Weighted clusters for the spin-1/2 Heisenberg model on the triangle-decorated quartz net, J = (1, 1)

Spins 1/2 sit on the infinite quartz net with an extra site joined to both ends of every bond. Its 3D cell has nine sites (A1 to A3, B1 to B6), and A2(0,−1,0) is A2 shifted by (0,−1,0) cells. Each cell's 18 bonds form two symmetry classes:
class 1, J₁ = 1: A1–A2, A1–A2(0,−1,0), A1–A3, A1–A3(−1,−1,0), A2–A3(0,0,1), A2–A3(−1,0,1) (original bonds, making a connected net)
class 2, J₂ = 1: A1–B1, A1–B2, A1–B3, A1–B4, A2–B2, A2–B4(0,1,0), A2–B5, A2–B6, A3–B1(1,1,0), A3–B3, A3–B5(0,0,−1), A3–B6(1,0,−1) (making a connected net)
H = Σ J Sᵢ·Sⱼ counts each bond once, with ħ = 1. Bound the ground-state energy per site, e.

Bounds are rounded outwards (lower ones down, upper ones up), and a tiny safety margin can shift even round values. Gaps and percentages come from the printed numbers.

Let c₁, c₂ be the means of ⟨S·S⟩ over each class. Then e = (2/3)c₁ + (4/3)c₂. Adding angular momenta shows c₁ + 2c₂ ≥ −3/4 on a triangle (A1, A2, B2). Multiplying by 2/3 gives e ≥ −0.5000.

Any state bounds e from above. These repeat a unit along the given cell vectors, perhaps with commuting or disjoint gates on top, so that interval arithmetic can evaluate them on the infinite lattice.
optimized unit | repeated by | e ≤
nine unentangled spins | (1,0,0) (0,1,0) (0,0,1) | −0.25 + 10⁻⁶
nine spins with 18 commuting gates exp(−iθSᶻSᶻ), one a bond, in local axes | (1,0,0) (0,1,0) (0,0,1) | −0.3456
one 15-site and one 12-site cluster | (1,0,0) (0,1,0) (0,0,3) | −0.3718
one 15-site and one 12-site cluster joined by five 4-site and one 3-site gate | (2,1,0) (1,2,0) (0,0,1) | −0.3971

For Anderson's cluster bound, spread one cell's total couplings, 6 for c₁ and 12 for c₂, over the matching terms in a cluster, to make an operator W. Averaged over its symmetry copies, ⟨W⟩ = 9e in the ground state, so e ≥ λ/9 for its lowest eigenvalue λ. The weights can be tuned, and other terms added with weights that cancel over equivalent places, since neither changes that average. These are six of 50 clusters tried with tuned weights, each the best trade-off of bound and simplicity in its size range, except IV, picked as a weaker contrast:
I, A1 with four of its eight neighbours: A1, B1, A3(−1,−1,0), B2, A2
II, A1 with seven of its eight neighbours: A1, B1, A3(−1,−1,0), B2, A2, B3, A3, B4
III, A1 with its eight neighbours: A1, B1, B2, B3, B4, A2, A3, A2(0,−1,0), A3(−1,−1,0)
IV, a class-1 hexagon with six of its 30 neighbours: A1, A2, A1(0,1,0), A3(−1,0,0), A2(0,0,−1), A3, B3, B1(0,1,0), B2, B4(0,1,0), B5(0,0,−1), B6(0,0,−1)
V, A1 with its eight neighbours and four further sites: A1, B1, B2, B3, B4, A2, A3, A2(0,−1,0), A3(−1,−1,0), B5, B5(0,0,−1), B6(0,−1,0), B6(0,−1,−1)
VI, a class-2 bond with its seven neighbours and five further sites: A1, B1, A3(−1,−1,0), B4, A2(0,−1,0), B3, A3, B2, A2, B6(0,−1,−1), A2(0,−1,−1), B3(−1,−1,0), A1(−1,−1,0), B5(−1,−1,−1)

The table has certified lower bounds on e, with the number of free weights in brackets. The gap is from a row's best bound to the best trial state's energy, relative to that energy's magnitude, 0.3971.
cluster | sites | bonds by class | equal weights | tuned weights | added pair terms | added four-site terms | gap | seconds
I | 5 | 2+4 | −0.5001 | −0.5001 (1) | none free | none free | 26% | <0.1
II | 8 | 3+7 | −0.5747 | −0.4367 (8) | −0.4304 (17) | −0.4267 (122) | 7.5% | 0.6
III | 9 | 4+8 | −0.5001 | −0.4229 (1) | none free | none free | 6.5% | 0.2
IV | 12 | 6+12 | −0.5001 | −0.5001 (3) | −0.5001 (4) | −0.5001 (10) | 26% | 0.4
V | 13 | 4+12 | −0.5719 | −0.4225 (2) | −0.4214 (4) | not run | 6.1% | 1
VI | 14 | 6+13 | −0.5395 | −0.4207 (17) | −0.4187 (60) | not run | 5.4% | 22
On VI, tuned weights close 83% of the gap from −0.5395 and added pair terms 1.4%. The 9 sites of III beat the 12 of IV by 0.0772.

Number the sites of III from 1 to 9. Each row's terms share its weight evenly.
for | terms | equal weight | mean in a ground state of that W | tuned weight
c₁ | 1–6, 1–7, 1–8, 1–9 | 6 | −0.100 | 6
c₂ | 1–2, 1–3, 1–4, 1–5 | 6 | −0.100 | 8.696
c₂ | 2–9, 3–6, 4–7, 5–8 | 6 | −0.550 | 3.304
Equal weights let c₂ be −0.550 on 2–9 but −0.100 on the equivalent 1–2. Tuning gives these two terms the weights 0.83 and 2.2, and both means become −0.310 in a mixture of the tuned W's lowest states. For total Sᶻ = 1/2, 3/2, 5/2, 7/2, 9/2, W's lowest levels are −3.8057, −3.8054, −3.8054, −3.8054, 4.5000. With these rounded weights, interval Cholesky factorization proves W ≥ −3.8058, so e ≥ −0.4229.

The best lower bound is the table's entry for VI with added pair terms, whose certificate isn't printed. So −0.4187 ≤ e ≤ −0.3971, which is 0.1471 to 0.1687 below the unentangled state's −0.25.
uncertified mean | optimum of cluster VI | best trial state | difference × coefficient in e
c₁ | −0.0300 | 0.0727 | 0.0685
c₂ | −0.2990 | −0.3342 | −0.0469
The last column adds up to 0.0216, which is cluster VI's gap.

Retuning cluster V, without added terms, at other values of J₂ gives these bounds, beside its uncertified means:
J₂ | e ≥ | c₁ | c₂
0.25 | −0.2598 | −0.36 | −0.06
0.5 | −0.2868 | −0.33 | −0.10
0.75 | −0.3334 | −0.20 | −0.20
1.25 | −0.5302 | 0.04 | −0.33
1.5 | −0.6437 | 0.07 | −0.35
2 | −0.8787 | 0.11 | −0.36
Used as a trial state at another J₂, the original ground state has energy e + ((4/3)c₂)(J₂ − 1), which can't be below that row's bound. Since e ≤ −0.3971, J₂ = 2 gives c₂ ≥ (−0.8787 + 0.3971)/(4/3) ≥ −0.362 and J₂ = 0.75 gives c₂ ≤ (−0.3334 + 0.3971)/(−1/3) ≤ −0.191.